Density-matrix conditions for a 10-site piece of the triangular lattice in the attractive Hubbard model

The sites, with one orbital each, lie on a triangular grid:

 1   2       3
   4   5   6   7
         8   9
          10

The 16 nearest-neighbour bonds are 1–2, 4–5–6–7, 8–9–10, 1–4, 2–4, 2–5, 3–6, 3–7, 5–8, 6–8, 6–9, 7–9 and 8–10. The Hamiltonian is H = −t Σ hᵢⱼ + U Σ nᵢ↑nᵢ↓, where hᵢⱼ = Σσ (c†ᵢσ cⱼσ + h.c.) hops along a bond. Here t = −1 and U = −4, so energies are in units of |t|.

We bound E₀, the lowest energy of this finite lattice model with 10 electrons and any spin, by minimizing ⟨H⟩ under conditions that every two-electron density matrix obeys. The dual solutions are verified in interval arithmetic.

Bounds are rounded outwards (lower ones down, upper ones up, after a tiny safety margin that can shift even round values). Gaps, gains and their percentages come from the printed numbers.

The one-electron levels are −2.089, −1.705, −1.553, −1, −0.787, −0.568, 0.443, 1.260, 2.448 and 3.549, so 10 free electrons close a shell below a gap of 0.219. The best determinant found gives E₀ ≤ −26.337 and a Lanczos vector of spin 0 over 63,504 determinants gives E₀ ≤ −27.559, a correlation energy of 1.222.

Averaged over spin rotations and the symmetry (2↔4), the one- and two-electron density matrices have 1883 distinct entries, which fix ⟨H⟩ and are tied by ⟨Σnᵢ⟩ = 10 and ⟨c†c(Σnᵢ − 10)⟩ = 0. Condition D asks for ⟨A†A⟩ ≥ 0 for every combination A of products cc, which gives blocks of 55 singlet and 45 triplet pairs. Alone, it lets all 45 electron pairs take the ground state of two electrons with the one-body terms divided by 9. That energy is at least −4.0433 for a singlet and −0.4216 for a triplet, so E₀ ≥ 45×(−4.0433) = −181.9485. This puts 3.96 electrons in one orbital.

Q does the same for c†c†, and G for c†c less a constant, with 100 charge and 100 spin operators. T1 and T2 ask for ⟨A†A + AA†⟩ ≥ 0 with A made of ccc or of c†cc, in which three-electron terms cancel. Here their terms lie on at most two sites or on one of the 26 connected triples. Symmetry splits the blocks further.

conditions | largest block | seconds | E₀ ≥ | gap/correlation energy
DQ | 46 | 1.8 | −180.001 | 12475%
DG | 82 | 4.2 | −28.119 | 46%
DQG | 82 | 6.1 | −28.078 | 42%
DQG + T1 | 117 | 6.8 | −28.005 | 36%
DQG + T2 terms within a bond | 90 | 5.5 | −28.064 | 41%
DQG + T2 terms on any two sites | 228 | 9.3 | −27.900 | 28%
DQG + T1 + T2 | 360 | 25 | −27.754 | 16%

The optima found violate the missing conditions by these lowest eigenvalues, for A with a unit vector of coefficients over distinct products of spin orbitals.

optimum | Q (singlet, triplet) | G (charge, spin) | T1 (spin ½, 3/2) | T2 (spin ½, 3/2)
D | −2.0, −1.9 | −11, −16 | −2.7, −2.7 | −16, −16
DQ | imposed | ≈ 0, −4.0 | −0.50, −0.50 | −4.0, −4.0
DG | −0.10, −0.028 | imposed | −0.059, −0.028 | −0.069, −0.040
DQG | imposed | imposed | −0.040, −0.024 | −0.058, −0.038
DQG + T1 | imposed | imposed | imposed | −0.040, −0.024

A most violated T2 operator at the DQG optimum has 1%, 71% and 28% of its weight on one, two and three sites. Of the 0.324 that T1 and T2 gain together, T1 alone brings 23% and T2 within bonds 4%. Taking one block out of DQG lowers its unrounded bound by 151.923 for G's spin block, 0.137 for D's singlets, 0.039 for G's charge block, 0.027 for Q's singlets and 0.002 for D's triplets, and by under 0.001 for Q's triplets. Some of the uncertified optimal moments compare with the symmetry-averaged trial state's as follows.

moment | DQ | DQG | all five | trial state
⟨n₁⟩ | 1.000 | 0.776 | 0.798 | 0.872
⟨n₂⟩ | 1.000 | 1.331 | 1.352 | 1.415
⟨n₃⟩ | 1.000 | 0.550 | 0.506 | 0.366
⟨n₅⟩ | 1.000 | 0.827 | 0.810 | 0.753
⟨n₆⟩ | 1.000 | 1.264 | 1.285 | 1.336
⟨n₁↑n₁↓⟩ | 4.500 | 0.307 | 0.307 | 0.332
⟨n₂↑n₂↓⟩ | 4.500 | 0.564 | 0.566 | 0.590
⟨n₃↑n₃↓⟩ | 4.500 | 0.215 | 0.188 | 0.122
⟨n₅↑n₅↓⟩ | 4.500 | 0.295 | 0.271 | 0.239
⟨n₆↑n₆↓⟩ | 4.500 | 0.516 | 0.511 | 0.529
⟨h₁₂⟩ | 0.000 | −0.845 | −0.869 | −0.954
⟨h₂₄⟩ | 0.000 | −0.931 | −0.936 | −0.959
⟨h₂₅⟩ | 0.000 | −0.699 | −0.704 | −0.665
⟨h₃₆⟩ | 0.000 | −0.651 | −0.657 | −0.617
⟨h₃₇⟩ | 0.000 | −0.642 | −0.633 | −0.563
⟨S₁·S₂⟩ | 0.000 | −0.051 | −0.054 | −0.065
⟨S₂·S₄⟩ | 0.000 | −0.054 | −0.058 | −0.066
⟨S₂·S₅⟩ | 0.000 | −0.033 | −0.037 | −0.036
⟨S₃·S₆⟩ | 0.000 | −0.030 | −0.032 | −0.033
natural occupation 4 | 1.000 | 1.779 | 1.756 | 1.766
natural occupation 5 | 1.000 | 1.415 | 1.448 | 1.571
natural occupation 6 | 1.000 | 0.663 | 0.638 | 0.466
natural occupation 7 | 1.000 | 0.241 | 0.263 | 0.259

As the electron number N varies, the first three rungs give these lower bounds.

N | best determinant | trial spin | E₀ ≤ | DQ | DG | DQG | last gap/correlation energy
6 | −16.437 | 0 | −17.445 | −61.810 | −17.728 | −17.723 | 28%
7 | −18.246 | 1/2 | −19.175 | −85.745 | −20.429 | −20.414 | 133%
8 | −21.336 | 0 | −22.643 | −113.674 | −23.074 | −23.050 | 31%
9 | −23.360 | 1/2 | −24.378 | −145.485 | −25.651 | −25.609 | 121%
10 | −26.337 | 0 | −27.559 | −180.001 | −28.119 | −28.078 | 42%
11 | −27.964 | 1/2 | −29.077 | −149.101 | −30.481 | −30.432 | 122%
12 | −30.703 | 0 | −32.183 | −121.624 | −32.725 | −32.621 | 30%